Three protons and four neutrons in the 0h11/2 shell with a quadrupole force: bounds on the lowest T = 1/2 level

Three protons and four neutrons occupy one j = 11/2 orbit, a finite basis of 24 states. In MeV,
H = −n₀ − 0.92 n₁ − 0.76 n₂ − 0.53 n₃ − 0.27 n₄ + 0.01 n₅ + 0.26 n₆ + 0.44 n₇ + 0.51 n₈ + 0.4 n₉ + 0.05 n₁₀ − 0.6 n₁₁,
where n_J counts the pairs of angular momentum J = 0, …, 11 (isospin 1 for even J, 0 for odd). The pair energies are those of a pure quadrupole–quadrupole attraction, rounded. Bound E, the lowest of the 2,665 levels with isospin T = 1/2 and any total spin I.

Bounds are rounded outwards (lower ones down, upper ones up), and the certificate's collected terms down. Gaps and percentages come from the printed numbers.

⟨H⟩ depends only on the mean n_J ≥ 0, so minimizing it under any conditions that every state obeys bounds E from below. There are 7·6/2 = 21 pairs, so E ≥ 21·(−1) = −21. Written as a sum over pairs, T² fixes Y = n₀ + n₂ + n₄ + n₆ + n₈ + n₁₀ at T(T + 1)/2 + 3·7·5/8 = 27/2. These sum rules give −20.40, at n₀ = 27/2 and n₁ = 15/2.

The square of the rank-k multipole operator (k = 1, …, 11) can't be negative. Recoupled into pairs, it is G_k = 7 + 2 Σ R_k(J) n_J ≥ 0, with R_k(J) = −12(−1)^J{11/2 11/2 J; 11/2 11/2 k} (a 6j symbol). The isovector one (k ≥ 1) is G′_k = 21 + 2 (Σ_(J even) − 3 Σ_(J odd)) R_k(J) n_J ≥ 0. The SO(5) quasi-spin Casimir gives n₀ = [(7 − v)(23 − v)/4 + t(t + 1) − 3/4]/12 at seniority v and reduced isospin t. State counting allows (v, t) = (1, 1/2), (3, 3/2), (3, 1/2), (5, 3/2), (5, 1/2) and (7, 1/2), with n₀ = 11/4, 23/12, 5/3, 1, 3/4 and 0, so n₀ ≤ 11/4.

Of these 23 inequalities the minimum violates nine. Each step imposes the violated one that raises the bound most. Only the closest runners-up are named, and bounds come from the unrounded minima.
1. G₃ = 7 − (6006 n₀ + 4998 n₁ + 3198 n₂ + 1006 n₃ − 1058 n₄ − 2450 n₅ − 2730 n₆ − 1722 n₇ + 294 n₈ + 2358 n₉ + 2574 n₁₀ − 2178 n₁₁)/3003 is −32.5 there. Imposing G₃ ≥ 0 gives E ≥ −14.10, at n₂ ≈ 12.13, n₄ ≈ 1.37 and n₁₁ = 15/2. In its place, G₁ (which was −35) would give −15.51, G′₁₁ (which was −44) would give −16.18 and G₅ (which was −29) would give −16.87.
2. G′₁ = 21 − (286 n₀ − 834 n₁ + 262 n₂ − 714 n₃ + 206 n₄ − 498 n₅ + 118 n₆ − 186 n₇ − 2 n₈ + 222 n₉ − 154 n₁₀ + 726 n₁₁)/143 is −41.3 there. Imposing G′₁ ≥ 0 gives E ≥ −12.36, at n₂ ≈ 9.153, n₃ ≈ 3.983, n₄ ≈ 4.347 and n₁₁ ≈ 3.517. In its place, G₁₁ (which was −8.2) would give −12.77, G₁ (which was −4.5) would give −12.93 and G′₃ (which was −7.8) would give −13.68.
3. G₁ = 7 − (286 n₀ + 278 n₁ + 262 n₂ + 238 n₃ + 206 n₄ + 166 n₅ + 118 n₆ + 62 n₇ − 2 n₈ − 74 n₉ − 154 n₁₀ − 242 n₁₁)/143 is −16.7 there. Imposing G₁ ≥ 0 gives E ≥ −9.70, at n₁ ≈ 2.5279, n₂ ≈ 4.2710, n₄ ≈ 5.0105, n₁₀ ≈ 4.2185 and n₁₁ ≈ 4.9721. In its place, G′₁₁ (which was −0.31) would give −12.27.
4. G′₂ = 21 + (10010 n₀ − 27510 n₁ + 7562 n₂ − 15990 n₃ + 2690 n₄ + 210 n₅ − 2590 n₆ + 13314 n₇ − 5110 n₈ + 12090 n₉ − 550 n₁₀ − 18150 n₁₁)/5005 is −2.24 there. Imposing G′₂ ≥ 0 gives E ≥ −9.66, at n₁ ≈ 1.78, n₂ ≈ 4.85, n₃ ≈ 0.807, n₄ ≈ 4.35, n₁₀ ≈ 4.31 and n₁₁ ≈ 4.91. In its place, G₁₀ (which was −0.98) would give −9.68.
Now all 23 hold. For a certificate, subtract the conditions with rounded multipliers, collect terms, and give all 21 pairs the lowest coefficient:
H ≥ H − 0.284 G₃ − 0.0942 G′₁ − 0.174 G₁ − 0.0184 G′₂ − 0.563 (Y − 27/2)
≥ 2.0299 − 0.4954 n₀ − 0.5574 n₁ − 0.5570 n₂ − 0.5569 n₃ − 0.5566 n₄ − 0.3486 n₅ − 0.3304 n₆ + 0.1811 n₇ − 0.0102 n₈ + 0.6347 n₉ − 0.5564 n₁₀ − 0.5555 n₁₁
≥ 2.0299 − 21·0.5574 ≥ −9.68. The unrounded certificate, which isn't printed, proves the stronger −9.66.
Leaving out one group at a time, the linear program falls to −12.47 without the odd-rank G_k and to −10.99 without the G′_k, and can spare seniority or the even-rank G_k.

Trial states in this sector bound E from above. The one of seniority 1, with n_J ≈ 2.75, 0.29, 0.83, 0.67, 1.49, 1.06, 2.15, 1.44, 2.81, 1.83, 3.47, 2.21, gives E ≤ −2.18. The best T = 1/2 vector in 5,289 determinants (0.1 s), with n_J ≈ 1.00, 0.78, 2.98, 1.17, 3.51, 0.86, 1.36, 0.18, 0.16, 0.49, 4.49, 4.02, gives E ≤ −7.03. The best vector's excess of 2.65 MeV over −9.68 comes from the certificate's terms (multiplier times value in the unrounded state), led by 0.284·2.06 for G₃ (22%), 1.1921·0.488 for n₉ (22%), 0.0942·4.68 for G′₁ (17%), 0.227·1.36 for n₆ (12%) and 0.2088·0.859 for n₅ (7%).

For O of the form a†a†a† (T1) or a†a†a (T2), the three-body terms of O†O + OO† ≥ 0 cancel, which leaves 61 matrix conditions on the n_J, of size ≤ 12. Step 4 violates 23, above all T2 at rank 13/2 and isospin 1/2. That one implies 35 n₀ − 2 n₁ + n₂ + 58 n₃ − 11 n₄ + 82 n₅ + n₆ + 52 n₇ + 8 n₈ + 22 n₉ + 17 n₁₀ − 38 n₁₁ ≥ 0, where step 4 has −113, and this cut alone gives −9.58. With all 61, a minimum (uncertified) has n_J ≈ 1.31, 0.89, 2.88, 1.18, 4.10, 0.94, 0.69, 0.00, 0.00, 0.25, 4.52, 4.23.
conditions | E ≥ | gap | time
sum rules | −20.40 | 175% | <1 ms
linear program | −9.66 | 34% | 3 ms
+ T1 | −9.66 | 34% | 30 ms
+ T2 | −8.08 | 14% | 0.1 s
Gaps to the upper bound are shares of the 7.66 MeV of binding below 0.63, the mean energy of all T = 1/2 states. So −8.08 ≤ E ≤ −7.03 MeV, with the lower bound from the T2 row, whose own certificate isn't printed.

At fixed I, Σ J(J + 1) n_J is fixed too, and each spin gets its own two lower bounds and upper bound. Here are eight of them.
I | levels | linear program | + T1, T2 | E ≤
1/2 | 35 | −9.66 | −8.07 | −3.81
3/2 | 69 | −9.64 | −8.06 | −4.12
5/2 | 100 | −9.62 | −8.03 | −4.80
7/2 | 128 | −9.58 | −7.98 | −5.57
9/2 | 151 | −9.54 | −7.93 | −7.03
11/2 | 170 | −9.49 | −7.86 | −6.78
13/2 | 182 | −9.42 | −7.78 | −6.49
15/2 | 189 | −9.35 | −7.68 | −6.17
The lowest T = 1/2 level lies at or below −7.03. Run on all 30 possible spins, listed or not, the linear program leaves I ≤ 43/2 for it, the least bound among the rest being −6.98 at I = 45/2. Adding T1 and T2 leaves I ≤ 21/2, the least bound among the rest being −7.01 at I = 23/2. The least of all the spins' bounds, at I = 1/2, sharpens the result to E ≥ −8.07 MeV.